Weighted Anderson clusters for a spin-½ Heisenberg strip with three sites and one hexagon per cell

Each cell n ∈ ℤ has spins aₙ, bₙ and cₙ of length ½ (ħ = 1), and

H = Σₙ [aₙ·bₙ + aₙ·cₙ + cₙ·aₙ₊₂ + bₙ·bₙ₊₁].

Bound the ground-state energy per cell, e, by sharing each coupling among its copies in a finite cluster, equally and then optimally.

Gaps and percentage ranges come from the printed, rounded bounds, and the ranges are rounded outwards (lower ends down, upper ends up).

If the translates of K add up to H, then e is at least K's lowest level. All bounds are verified and rounded outwards. On the consecutive sites c₁, a₂, b₂, c₂, a₃, b₃ (written c₁…b₃), equal shares give

K = (1/2) (a₂·b₂ + a₃·b₃) + a₂·c₂ + c₁·a₃ + b₂·b₃.

The sectors of K begin at −2.3033 for total spin 0 (5 multiplets), −1.532 for 1 (9), −0.411 for 2 (5) and 1 for 3 (1). The lowest is a root of 16λ⁴ + 40λ³ − 18λ − 3. So e ≥ −2.304.

On c₁…c₃, equal shares give

K = (1/2) (a₂·b₂ + a₃·b₃ + a₂·c₂ + a₃·c₃) + c₁·a₃ + b₂·b₃.

The sectors of K begin at −1.997 for total spin ½ (14 multiplets), −1.557 for 3/2 (14), −0.481 for 5/2 (6) and 1 for 7/2 (1). So e ≥ −1.997.

The lowest multiplet has ⟨a₂·b₂⟩ = −0.162 and ⟨a₃·b₃⟩ = −0.116; ⟨a₂·c₂⟩ = −0.72 and ⟨a₃·c₃⟩ = −0.25. To first order, moving part of a positive coupling to a copy with a higher mean raises the level. Optimizing and rounding gives

K = 0.25 a₂·b₂ + 0.75 a₃·b₃ + a₃·c₃ + c₁·a₃ + b₂·b₃.

The sectors of K begin at −1.8304 for total spin ½, −1.8304 for 3/2, −0.901 for 5/2 and 1 for 7/2. So e ≥ −1.831. These shares leave c₂ out altogether.

Matrix-product states of bond dimension χ give e ≤ −1.265 (χ = 2), −1.392 (χ = 4), −1.493 (χ = 8), −1.509 (χ = 16), −1.515 (χ = 32) and −1.516 (χ = 48). For 11 of the 24 clusters tried, picked by their results, the table has the lower bound with equal shares, that level's total spin, and the bound with optimized shares. A gap is the distance to −1.516 as a fraction of |e| ≈ 1.516.

cluster | spins | states | equal shares | total spin | gap | optimized | gap | time
c₁…b₃ | 6 | 64 | −2.304 | 0 | 52% | −2.304 | 52% | 0.01 s
c₁…c₃ | 7 | 128 | −1.997 | ½ | 32% | −1.831 | 21% | 0.04 s
b₁…c₃ | 8 | 256 | −1.800 | 1 | 19% | −1.665 | 9.8% | 0.05 s
a₁…c₃ | 9 | 512 | −1.814 | ½ | 20% | −1.657 | 9.3% | 0.1 s
a₁…a₄ | 10 | 1024 | −1.727 | 1 | 14% | −1.655 | 9.2% | 0.1 s
b₁…b₄ | 10 | 1024 | −1.711 | 1 | 13% | −1.641 | 8.2% | 0.1 s
c₁…c₄ | 10 | 1024 | −1.709 | 0 | 13% | −1.657 | 9.3% | 0.1 s
a₁…b₄ | 11 | 2048 | −1.713 | ½ | 13% | −1.634 | 7.8% | 0.1 s
c₁…b₅ | 12 | 4096 | −1.725 | 0 | 14% | −1.627 | 7.3% | 0.3 s
a₁…a₅ | 13 | 8192 | −1.707 | ½ | 13% | −1.605 | 5.9% | 0.5 s
b₁…c₅ | 14 | 16384 | −1.628 | 1 | 7.4% | −1.577 | 4.0% | 1 s

So −1.577 ≤ e ≤ −1.516. The lower bound comes from the row b₁…c₅, whose shares are listed below. Optimized, c₁…b₅ already beats the −1.628 of 14 spins with equal shares. On a₁…b₄ optimizing gains 0.079. With the rest kept equal, reweighting aₙ·bₙ alone recovers 20% of the unrounded gain; aₙ·cₙ alone, 3%; cₙ·aₙ₊₂ alone, 7%; bₙ·bₙ₊₁ alone, 10% (separate gains need not add up).

On b₁…c₅, the rounded shares below, listed from left to right, prove e ≥ −1.577. At the optimum, some state of the lowest level gives all copies of a term one mean. The means are uncertified.

term | copies' means at equal shares | new shares | common mean at the optimum | trial state
aₙ·bₙ | −0.30, −0.26, −0.24, −0.30 | 0.09, 0.5, 0.17, 0.24 | −0.305 | −0.327
aₙ·cₙ | −0.54, −0.28, −0.54, −0.41 | 0.03, 0.62, 0.05, 0.3 | −0.423 | −0.406
cₙ·aₙ₊₂ | −0.59, −0.37, −0.47 | 0.41, 0.08, 0.51 | −0.440 | −0.406
bₙ·bₙ₊₁ | −0.54, −0.31, −0.40, −0.47 | 0.12, 0.33, 0.37, 0.18 | −0.407 | −0.377

The classical energy is −1, so fluctuations deepen it by 51.6 to 57.7%. Linear spin-wave theory gives −1.4783, above [−1.577, −1.516].

With coupling J on bₙ·bₙ₊₁, the cluster c₁…c₃ has these rounded best shares. The upper bounds use χ ≤ 16.

J | equal-share bound | shares of aₙ·bₙ | aₙ·cₙ | e ≥ | e ≤
0.25 | −1.505 | 0, 1 | 0, 1 | −1.374 | −1.256
0.5 | −1.657 | 0.25, 0.75 | 0, 1 | −1.506 | −1.332
1.5 | −2.356 | 0.25, 0.75 | 0, 1 | −2.185 | −1.701
2 | −2.721 | 0.25, 0.75 | 0, 1 | −2.548 | −1.902